Weighted cluster bounds for the spinless t–V model on the Union Jack lattice at n = 2/3

Spinless fermions move on an infinite two-dimensional lattice with sites A and B in each cell. Each cell's bonds, with the far end's cell offset in brackets, are of two types:
  α (half-diagonals): A–B, B–A(1,0), B–A(0,1), B–A(1,1), with t = 1, V = 2
  β (sides): A–A(1,0), A–A(0,1), with t = 0.5, V = 1
Coordination numbers are 8 for A, and 4 for B.

  H = Σ_bonds [−t T_ij + V n_i n_j],

with T_ij = c†_i c_j + h.c. and n_i = c†_i c_i. There are n = 2/3 fermions per site, or 4/3 per cell, and e is the ground-state energy per site. How well do clusters of 2 to 14 sites bound e from below?

Bounds are rounded outwards (lower ones down, upper ones up). Unless stated otherwise, gaps and percentages come from the printed numbers.

Single bonds. Sharing each site's terms equally among its bonds writes H − μ Σ n_i, with μ = 12, as a sum of two-site operators h.
  α, 4 per cell (1 = A, 2 = B): h = −T_12 + 2 n_1 n_2 − 1.5 n_1 − 3 n_2. With N = 0 to 2 fermions the lowest levels are 0, −3.5 and −2.5.
  β, 2 per cell (1 = A, 2 = A): h = −0.5 T_12 + n_1 n_2 − 1.5(n_1 + n_2). The levels are 0, −2 and −2.
A cell has ⟨Σ n_i⟩ = 4/3, so e ≥ [4 × (−3.5) + 2 × (−2) + 12 × 4/3]/2 = −1.0000.

Upper bounds come from trial states. Uncorrelated sites, filled at random, have energy 20/9. A Hartree–Fock state in a doubled cell (densities that differ by up to 0.64 on equivalent sites) gives e ≤ 1.0716. Separate strips holding 13/15 of the bonds, in matrix-product states of bond dimension 50, give e ≤ 1.1163. A gap is the distance from a lower bound to 1.0716, relative to the energy 20/9 − 1.0716 ≈ 1.1506 gained over the uncorrelated sites.

Anderson's clusters. Averaging a ground state over the lattice's symmetries keeps its energy and gives equivalent terms equal means. So if a cluster operator h has the same total coefficient, for each type of term, as one cell of H − μ Σ n_i, then 2e − (4/3)μ = ⟨h⟩, which is at least the lowest level λ of h over all sectors of particle number. Each bound has its own best μ, and a cluster's means refer to a mixture of the lowest states of h with the right density. The table gives the lower bound on e when each total is shared equally, and when the shares are optimized. Sites are named by position, so B10 is site B of cell (1,0).
row | sites | shape | bonds | largest sector | equal weights | optimized | gap | seconds
(a) | A00 B00 A01 | triangle | 2α 1β | 3 | 0.6666 | 0.6666 | 35% | <0.1
(b) | B00 A01 B01 A11 | two triangles | 4α 1β | 6 | 0.7397 | 0.7397 | 29% | <0.1
(c) | A00 B00 A01 A10 | two triangles | 3α 2β | 6 | 0.7715 | 0.8620 | 18% | <0.1
(d) | A00 B00 A01 A10 A11 | four triangles | 4α 4β | 10 | 0.9740 | 0.9740 | 8.5% | <0.1
(e) | B00 A01 B01 A10 B10 A11 | four triangles | 7α 2β | 20 | 0.4882 | 0.8871 | 16% | <0.1
(f) | A00 B00 A01 B01 A10 A11 | five triangles | 6α 4β | 20 | 0.5129 | 1.0001 | 6.2% | 0.1
(g) | B00 A01 B01 A02 B02 A11 A12 | six triangles | 8α 4β | 35 | 0.8114 | 1.0033 | 5.9% | 0.1
(h) | A00 B00 A01 B01 A02 A10 A11 | six triangles | 7α 5β | 35 | 0.5480 | 1.0025 | 6.0% | 0.3
(i) | B00 A01 B01 A02 B02 A11 B11 A12 | seven triangles | 10α 4β | 70 | 0.6946 | 1.0070 | 5.6% | 0.2
(j) | A00 B00 A01 B01 A02 A10 A11 A12 | eight triangles | 8α 7β | 70 | 0.6972 | 1.0167 | 4.8% | 0.1
(k) | B00 A01 B01 A10 B10 A11 B11 A12 A21 | eight triangles | 12α 4β | 126 | 0.5772 | 0.9535 | 10% | 0.2
(l) | A00 B00 A01 B01 A10 B10 A11 B11 A12 A21 | ten triangles | 13α 6β | 252 | 0.5463 | 1.0151 | 4.9% | 0.7
(m) | B01 A02 B02 B10 A11 B11 A12 B12 A13 A21 B21 A22 | twelve triangles | 17α 6β | 924 | 0.5764 | 1.0170 | 4.7% | 2
(n) | A00 B00 A01 B01 A02 A10 B10 A11 B11 A12 A20 A21 | 14 triangles | 15α 10β | 924 | 0.3746 | 1.0317 | 3.5% | 3
(o) | B00 A01 B01 A02 B02 A10 B10 A11 B11 A12 B12 A13 A21 A22 | 16 triangles | 20α 9β | 3432 | 0.6428 | 1.0298 | 3.6% | 6
With equal weights (e), (f), (g), (h), (i), (j), (k), (l), (m), (n) and (o) each lose to some smaller cluster. Optimized, (f) with 6 sites beats every equal-weight row.

Number the sites as listed, from 1. Row (c) has bonds α 12 23 24, β 13 14. Its optimized weights, at μ = 9.83, round to
  h = −1.36 T_12 − 2.64(T_23 + T_24)/2 − (T_13 + T_14)/2 + 4.09 n_1 n_2 + 3.91(n_2 n_3 + n_2 n_4)/2 + 2(n_1 n_3 + n_1 n_4)/2 − 4.89 n_1 − 4.94(n_3 + n_4)/2 − 9.83 n_2.
With 0, 1, 2, … fermions the lowest levels are about 0.00, −10.66, −11.384, −11.381, −9.66. The proved minimum gives e ≥ [−11.3843 + 9.83 × 4/3]/2 ≥ 0.8611. A separate certificate, not shown, has less rounded coefficients, and its own minimum over all particle numbers gives 0.8620.

Row (e) has bonds α 12 14 16 23 36 45 56, β 26 46. Its optimized weights, at μ = 9.75, round to
  h = −2.22(T_12 + T_14)/2 − 1.51 T_16 − 0.12(T_23 + T_45)/2 − 0.15(T_36 + T_56)/2 − (T_26 + T_46)/2 + 2.51(n_1 n_2 + n_1 n_4)/2 + 3.61 n_1 n_6 + 0.7(n_2 n_3 + n_4 n_5)/2 + 1.18(n_3 n_6 + n_5 n_6)/2 + 2(n_2 n_6 + n_4 n_6)/2 − 4.1(n_2 + n_4)/2 − 5.65 n_6 − 8.52 n_1 − 1.23(n_3 + n_5)/2.
The levels are about 0.00, −9.56, −11.15, −11.223, −11.226, −11.229, −9.50. The proved minimum gives e ≥ [−11.2290 + 9.75 × 4/3]/2 = 0.8855. A separate certificate with less rounded coefficients gives 0.8871.

Row (f) has bonds α 12 23 25 26 34 46, β 13 15 36 56. Its optimized weights, at μ = 9.26, round to
  h = −1.86(T_12 + T_25)/2 − 1.9(T_23 + T_26)/2 − 0.24(T_34 + T_46)/2 − 0.46(T_13 + T_56)/2 − 0.25 T_15 − 0.29 T_36 + 3.6(n_1 n_2 + n_2 n_5)/2 + 3.94(n_2 n_3 + n_2 n_6)/2 + 0.46(n_3 n_4 + n_4 n_6)/2 + 0.97(n_1 n_3 + n_5 n_6)/2 + 0.41 n_1 n_5 + 0.62 n_3 n_6 − 4.16(n_1 + n_5)/2 − 5.1(n_3 + n_6)/2 − 8.8 n_2 − 0.46 n_4.
The levels are about 0.00, −9.34, −10.12, −10.347, −10.347, −10.01, −8.52. The proved minimum gives e ≥ [−10.3475 + 9.26 × 4/3]/2 ≥ 0.9995. A separate certificate with less rounded coefficients gives 1.0001.

Row (j) has bonds α 12 23 26 27 34 45 47 48, β 13 16 35 37 58 67 78. In its certificate, at μ = 9.24, h is the sum over rows of the coefficient times the average of the operators.
operators | equal share | mean at equal shares (uncertified) | optimized coefficient, rounded
T_ij on α bonds, total −4:
  T_12, T_26, T_45, T_48 | 1/2 | 0.01 | −1.96
  T_23, T_27, T_34, T_47 | 1/2 | 0.30 | −2.04
T_ij on β bonds, total −1:
  T_13, T_35, T_67, T_78 | 4/7 | 0.01 | −0.51
  T_16, T_58 | 2/7 | 0.89 | −0.24
  T_37 | 1/7 | 0.09 | −0.25
n_i n_j on α bonds, total 8:
  n_1 n_2, n_2 n_6, n_4 n_5, n_4 n_8 | 1/2 | 0.52 | 3.29
  n_2 n_3, n_2 n_7, n_3 n_4, n_4 n_7 | 1/2 | 0.03 | 4.71
n_i n_j on β bonds, total 2:
  n_1 n_3, n_3 n_5, n_6 n_7, n_7 n_8 | 4/7 | 0.03 | 0.97
  n_1 n_6, n_5 n_8 | 2/7 | 0.10 | 0.29
  n_3 n_7 | 1/7 | 0.001 | 0.74
n_i on A, total −9.24:
  n_1, n_5, n_6, n_8 | 2/3 | 0.55 | −3.9
  n_3, n_7 | 1/3 | 0.06 | −5.34
The terms that leave no choice add −9.24(n_2 + n_4)/2.
The levels are about 0.00, −5.22, −9.83, −10.20, −10.286, −10.288, −10.18, −9.74, −8.48. The proved minimum gives e ≥ [−10.2878 + 9.24 × 4/3]/2 = 1.0161. A separate certificate with less rounded coefficients gives 1.0167. Equal weights let ⟨T_16⟩ exceed ⟨T_13⟩ by 0.88, and the optimum brings both to about 0.09.

Reweighting (j) gains 0.3195, or 85% of its gap at equal weights. By the unrounded bounds of separate runs, reweighting only n_i n_j gives 93% of that gain, only n_i gives 91% and only T_ij gives 10%. Reweighting all but n_i n_j gives 99%, all but n_i gives 98% and all but T_ij gives 95%.

The gap 0.0549 of (j) splits among the terms of H by the difference of their uncertified means:
term | coefficient per site | mean in the bound | in the best trial state | part of the gap
T_ij on α bonds | −2 | 0.2372 | 0.1965 | 0.0814
T_ij on β bonds | −0.5 | 0.0864 | 0.0969 | −0.0053
n_i n_j on α bonds | 4 | 0.3682 | 0.3638 | −0.0176
n_i n_j on β bonds | 1 | 0.0615 | 0.0579 | −0.0036

Result: 1.0317 ≤ e ≤ 1.0716, a gap of 3.5%. The lower bound comes from row (n), by a separate certificate that is not shown.